Relaxation rate of a birth–death process with cooperative self-activation

A count n = 0, 1, 2, … rises by one at rate b(n) = 4 + 12n²/(n² + 36) (inflow + cooperative self-activation) and falls by one at rate d(n) = 0.1n(n − 1)(n − 2) + 0.5 min(n, 5) (three-body loss + service). Bound the generator's gap Δ, with no cut-off on n.

Bounds are rounded outwards (lower ones down, upper ones up), and the constant B in Hardy's inequality is rounded up. Percentages come from the printed bounds.

For any observable f, the differences f(n+1) − f(n) decay under a tridiagonal matrix whose row n is −d(n), a(n) = b(n) + d(n+1), −b(n+1). Constants drop out, so its lowest level is Δ. A positive trial vector with successive ratios v(n) gives Chen's Barta-type bound Δ ≥ inf κ(n), κ = a(n) − d(n)/v(n−1) − b(n+1)v(n).
With v = 1, κ = (3n⁶ + 3n⁵ + 213n⁴ − 3n³ + 3780n² − 12636n − 4320)/[10(n² + 36)(n² + 2n + 37)] for n ≥ 5, and runs 13/74, −0.376, −0.1, 1.01, 2.87, 300/61, …. Its least value is at n = 1, and gives no bound.

From π(n+1)/π(n) = b(n)/d(n+1), the equilibrium π runs 0.0021, 0.0168, 0.0726, 0.1797, 0.2614, 0.2365, 0.1455, 0.0619, 0.0187, 0.0041, …, with median 4. Hardy's inequality gives Δ ≥ 1/(4B), where B is the largest product of a tail's probability and the resistance Σ1/(πb) between it and the median. From the unrounded π, the largest on each side are 0.0189 × 17.3 for n ≤ 1 and 0.468 × 0.497 for n ≥ 5. So Δ ≥ 1/(4 × 0.327) ≥ 0.764.

To force κ ≥ x, take p(n) = b(n+1)v(n) from the pivots p(n) = a(n) − x − b(n)d(n)/p(n−1):
n | b | d | a | p at x = 2.18, rounded down | at 2.19, up
0 | 4 | 0 | 4.5 | 2.32 | 2.31
1 | 160/37 | 0.5 | 197/37 | 2.21 | 2.2
2 | 5.2 | 1 | 7.3 | 2.76 | 2.75
3 | 6.4 | 2.1 | 10.8 | 3.75 | 3.73
4 | 100/13 | 4.4 | 421/26 | 4.98 | 4.93
5 | 544/61 | 8.5 | 2857/122 | 6.01 | 5.86
6 | 10 | 14.5 | 33.5 | 7.19 | 6.57
7 | 928/85 | 23.5 | 7993/170 | 9.15 | 5.78
8 | 11.68 | 36.1 | 64.58 | 16.3 | −10.5
9 | 160/13 | 52.9 | 2257/26 | – | –
As p(8) ≥ b(9), continue with v = 1. Then κ(9 + j) − 2.18 ≥ (15j⁶ + 825j⁵ + 19856j⁴ + 265033j³ + 2054843j² + 8663508j + 15040152)/[50(j² + 20j + 136)(j² + 18j + 117)] ≥ 0, so Δ ≥ 2.18. The pivot −10.5 shows that a finite block has a level at or below 2.19, so Δ ≤ 2.19.

The same two tests, with x optimized:
pivots kept | tail v | Δ ≥ | Δ ≤ | width over the best upper bound | seconds
2 | 1 | none | 3.39 | – | 0.2
3 | 1 | none | 2.85 | – | 0.2
5 | 1 | 1.55 | 2.38 | 38% | 0.2
6 | 1 | 2.02 | 2.264 | 11% | 0.2
8 | 1 | 2.1803 | 2.1911 | 0.49% | 0.2
9 | 1 | 2.18433 | 2.1860 | 0.076% | 0.2
11 | 1 | 2.18492 | 2.18495 | 0.0014% | 0.2

So 2.18492 ≤ Δ ≤ 2.18495, a width of 0.0014% of the upper bound. Hardy reaches 35% of that bound. The test function n has ⟨b⟩/Var n ≈ 8.138/2.277, about 1.64 times that bound (uncertified).